Nine strictly correlated electrons in a Gaussian dot

In the continuous plane, nine electrons have a density ρ ∝ exp(−r²). Pairs at distance d repel with w = 1/√(d² + 1). V is the least mean repulsion of any plan, a joint distribution of the 9 positions with density ρ.

Bounds on V are rounded outwards (lower ones down, upper ones up), and percentages come from the printed numbers.

A first bound uses only ∫r²ρ = 9·1 = 9. As Σ_{i<j} d² = 9Σ|r_i|² − |Σr_i|², the mean d² of the 36 pairs is at most (1/4)·9 = 2.25, and since w is falling and convex in d², V is at least 36 times w at that d²: V ≥ 19.9.

Upper bounds. The mean number N(r) within r is 1, 2, … at r = 0.343, 0.501, 0.637, 0.767, 0.901, 1.05, 1.23, 1.48. Cut ρ into 1800 thin annuli of equal weight, deal them into 200 equally likely configurations, optimize each one's angles and rotate it at random. Placing electrons at N(r) = t, 1 + t, 2 + t, … for 0 < t < 1 gives V ≤ 22.2534, the zigzag t, 2 − t, 2 + t, 4 − t, 4 + t, … gives 22.2331, and annealing the deal gives 22.2312 (6 s).

Lower bounds. Suppose w ≥ g = u(r) + u(r′) + Σ_{l≤L} K_l(r, r′) cos lθ at all radii and mutual angles θ, where each kernel K_l is positive semidefinite. Summed over all pairs and self-pairs, its term is a sum of squared multipole moments, which average at least those of ρ (zero for l > 0). So V ≥ 8∫ρu + ½∬ρρK₀ − ½Σ∫ρK_l(r, r). A semidefinite program finds g in 18 radial splines, and interval arithmetic checks it everywhere, lowering it slightly where needed. Gaps to the best plan are relative to its repulsion:
L | unknowns | V ≥ | gap | time | g at r = r′ = 0.83
0 | 171 | 18.5729 | 16% | 5 s | 0.516
1 | 342 | 21.5752 | 3.0% | 7 s | 0.647 + 0.165 cos θ
2 | 513 | 22.1142 | 0.53% | 8 s | 0.683 + 0.206 cos θ + 0.038 cos 2θ
3 | 684 | 22.2137 | 0.079% | 11 s | 0.694 + 0.219 cos θ + 0.049 cos 2θ + 0.010 cos 3θ
4 | 855 | 22.2274 | 0.017% | 10 s | 0.697 + 0.224 cos θ + 0.053 cos 2θ + 0.013 cos 3θ + 0.003 cos 4θ
6 | 1197 | 22.2281 | 0.014% | 12 s | 0.698 + 0.225 cos θ + 0.053 cos 2θ + 0.014 cos 3θ + 0.003 cos 4θ + 0.001 cos 5θ
Terms of g under 0.0005 in size are left out.

So 22.2281 ≤ V ≤ 22.2312. What follows is uncertified.

The bound's derivative approximates the Kantorovich potential v = δV/δρ; a trap −v would balance the repulsion. The last three columns are averages over the best plan, for an electron at r and for the count within r:
r | N(r) | ρ | v − v(2) | outward force | distance to nearest neighbour | count's variance
0.15 | 0.20 | 2.8 | 2.63 | 0.36 | 0.61 | 0.16
0.26 | 0.59 | 2.7 | 2.57 | 0.62 | 0.57 | 0.24
0.42 | 1.46 | 2.4 | 2.45 | 0.96 | 0.55 | 0.25
0.55 | 2.35 | 2.1 | 2.30 | 1.2 | 0.67 | 0.49
0.66 | 3.18 | 1.9 | 2.16 | 1.4 | 0.65 | 0.24
0.78 | 4.10 | 1.6 | 1.97 | 1.6 | 0.69 | 0.45
0.89 | 4.92 | 1.3 | 1.79 | 1.7 | 0.73 | 0.29
1 | 5.69 | 1.1 | 1.60 | 1.8 | 0.76 | 0.27
1.2 | 6.87 | 0.68 | 1.24 | 1.8 | 0.91 | 0.50
1.3 | 7.34 | 0.53 | 1.06 | 1.7 | 0.93 | 0.34
1.6 | 8.30 | 0.22 | 0.569 | 1.6 | 1.1 | 0.21
2 | 8.84 | 0.052 | 0 | 1.3 | 1.5 | 0.14

How closely the rounded series for g follow w at r = r′ = 0.83:
θ | w | L = 1 | L = 2 | L = 4 | L = 6
15° | 0.977 | 0.806 | 0.915 | 0.970 | 0.973
30° | 0.919 | 0.790 | 0.880 | 0.916 | 0.917
45° | 0.844 | 0.764 | 0.829 | 0.843 | 0.843
60° | 0.769 | 0.730 | 0.767 | 0.768 | 0.769
75° | 0.703 | 0.690 | 0.703 | 0.701 | 0.703
90° | 0.649 | 0.647 | 0.645 | 0.647 | 0.648
105° | 0.605 | 0.604 | 0.597 | 0.604 | 0.604
120° | 0.571 | 0.565 | 0.561 | 0.570 | 0.571
150° | 0.529 | 0.504 | 0.524 | 0.528 | 0.529
180° | 0.516 | 0.482 | 0.515 | 0.516 | 0.514

Each program's dual is a relaxed pair distribution. In any plan 9 + 2⟨Σ_{i<j} cos lθ⟩ is a mean square, but these distributions need to keep it nonnegative only for l ≤ L:
l | L = 1 | L = 2 | L = 4 | L = 6 | plan
1 | 0.5 | 0.1 | 0.1 | 0.1 | 0.1
2 | −57 | 1.5 | 1.0 | 1.0 | 0.3
3 | 34 | −46 | 2.8 | 3 | 5
4 | 62 | 42 | 1.5 | 1.4 | 0.7
5 | −26 | 16 | −2.6 | 2.2 | 1.0
6 | −26 | 44 | 40 | 34 | 36

Some of the plan's configurations, as radii and angles from the outermost, with their repulsion before rounding:
1.5 at 0°, 1.4 at 170°, 1.2 at 261°, 1.1 at 87°, 0.70 at 313°, 0.63 at 214°, 0.62 at 38°, 0.56 at 133°, 0.11 at 311°: repulsion 22.3
1.7 at 0°, 1.4 at 150°, 1.2 at 259°, 0.98 at 77°, 0.78 at 205°, 0.72 at 311°, 0.55 at 27°, 0.47 at 126°, 0.18 at 256°: repulsion 22.3
1.9 at 0°, 1.2 at 141°, 1.1 at 263°, 0.93 at 74°, 0.92 at 203°, 0.70 at 316°, 0.58 at 23°, 0.39 at 128°, 0.24 at 241°: repulsion 22.2
1.7 at 0°, 1.4 at 133°, 1.2 at 251°, 0.89 at 67°, 0.85 at 192°, 0.76 at 306°, 0.49 at 14°, 0.42 at 123°, 0.29 at 244°: repulsion 22.3
1.8 at 0°, 1.3 at 120°, 1.2 at 246°, 0.92 at 183°, 0.82 at 61°, 0.79 at 303°, 0.49 at 4°, 0.36 at 126°, 0.33 at 238°: repulsion 22.3